Thermal correlation of the spin-½ Heisenberg ferromagnet on the Lieb lattice at T = 12

The infinite Lieb lattice has sites A, B and C in each cell (x,y). The bonds are A–B, A–B(−1,0), A–C, A–C(0,−1) and their translates, where a bare letter means cell 0. Each site has Pauli matrices σ = (X, Y, Z), and H is the sum of −σᵢ·σⱼ over bonds. Bound ⟨Z₁Z₂⟩, where spin 1 is on A and spin 2 is on B, in any equilibrium state at temperature T = 12 that has all of H's symmetries.

Bounds are rounded outwards (lower ones down, upper ones up), unless marked "about". Gaps come from the printed numbers.

In equilibrium no local operator a can lower the free energy, which gives the energy–entropy balance ⟨a†[H,a]⟩/T ≥ ⟨a†a⟩ ln(⟨a†a⟩/⟨aa†⟩). The right side is convex, and so at least its tangent (1 + t)⟨a†a⟩ − c⟨aa†⟩ whenever c ≥ eᵗ.

Number the nearby sites 3 = B(−1,0), 4 = C, 5 = C(0,−1), 6 = A(1,0). Then [H, Z₁] = 2iY₁X₂ − 2iX₁Y₂ + 2iY₁X₃ − 2iX₁Y₃ + 2iY₁X₄ − 2iX₁Y₄ + 2iY₁X₅ − 2iX₁Y₅, and so on. Symmetry, with complex conjugation, reduces the averages needed below to m₁ = ⟨Z₁Z₂⟩, m₂ = ⟨Z₁Z₆⟩, m₃ = ⟨Z₂Z₃⟩ and m₄ = ⟨Z₂Z₄⟩. Each inequality is scaled to whole numbers.

For a lower bound:
a = X₁X₂ − Y₁Y₂ has ⟨a†a⟩ = 2 + 2m₁, ⟨aa†⟩ = 2 + 2m₁ and ⟨a†[H,a]⟩ = 32m₁ + 4m₂ + 4m₃ + 8m₄, and with t = 0, c = 1 gives 8m₁ + m₂ + m₃ + 2m₄ ≥ 0.
a = X₂ − X₁ − iY₁Z₂ has ⟨a†a⟩ = 3 − 6m₁, ⟨aa†⟩ = 3 + 2m₁ and ⟨a†[H,a]⟩ = −8 + 60m₁ − 4m₂ − 4m₃ − 8m₄, and with t = −1/8, c = 23/26 gives −199 + 3750m₁ − 104m₂ − 104m₃ − 208m₄ ≥ 0.
Added with weights 90, 1, these make −199 + 4470m₁ − 14m₂ − 14m₃ − 28m₄ ≥ 0. As no m exceeds 1 in size, m₁ ≥ 143/4470, about 0.032.

For an upper bound:
a = X₁X₂ + Y₁Y₂ + Z₁Z₂ has ⟨a†a⟩ = 3 − 6m₁, ⟨aa†⟩ = 3 − 6m₁ and ⟨a†[H,a]⟩ = 48m₁ − 12m₂ − 12m₃ − 24m₄, and with t = 0, c = 1 gives 4m₁ − m₂ − m₃ − 2m₄ ≥ 0.
a = X₂ − X₁ + iY₁Z₂ − iZ₁Y₂ has ⟨a†a⟩ = 4 + 4m₁, ⟨aa†⟩ = 4 − 12m₁ and ⟨a†[H,a]⟩ = 16 + 64m₁ + 4m₂ + 4m₃ + 8m₄, and with t = 1/2, c = 5/3 gives 6 − 62m₁ + m₂ + m₃ + 2m₄ ≥ 0.
Added with weights 1, 1, these make 6 − 58m₁ ≥ 0. So m₁ ≤ 3/29, about 0.103.

Imposing this for every a on k connected sites, at 12 equally spaced t up to ±0.6875, with stationarity and positive density matrices on k + 1 sites, is a semidefinite program. Gaps are relative to a 14-site cluster's uncertified 0.075.
k | shapes of k sites | unknown averages | m₁ ≥ | m₁ ≤ | gap | time
1 | 2 | 1 | −0.002 | 0.334 | 448% | 0.1 s
2 | 1 | 4 | 0.044 | 0.101 | 76% | 0.1 s
3 | 3 | 17 | 0.061 | 0.089 | 37% | 1 s

At k = 3, the range is [−0.556, 0.334] without the balance inequalities, [0.061, 0.130] with only the negative t, [0.054, 0.090] with only the positive t, and [0.060, 0.090] with four t up to ±0.5625. Leaving out stationarity changes neither end by as much as 0.001. At other temperatures, with the t spaced to suit, it is [0.019, 0.022] at T = 48, [0.036, 0.044] at T = 24, [0.090, 0.174] at T = 6 and [0.110, 0.273] at T = 3.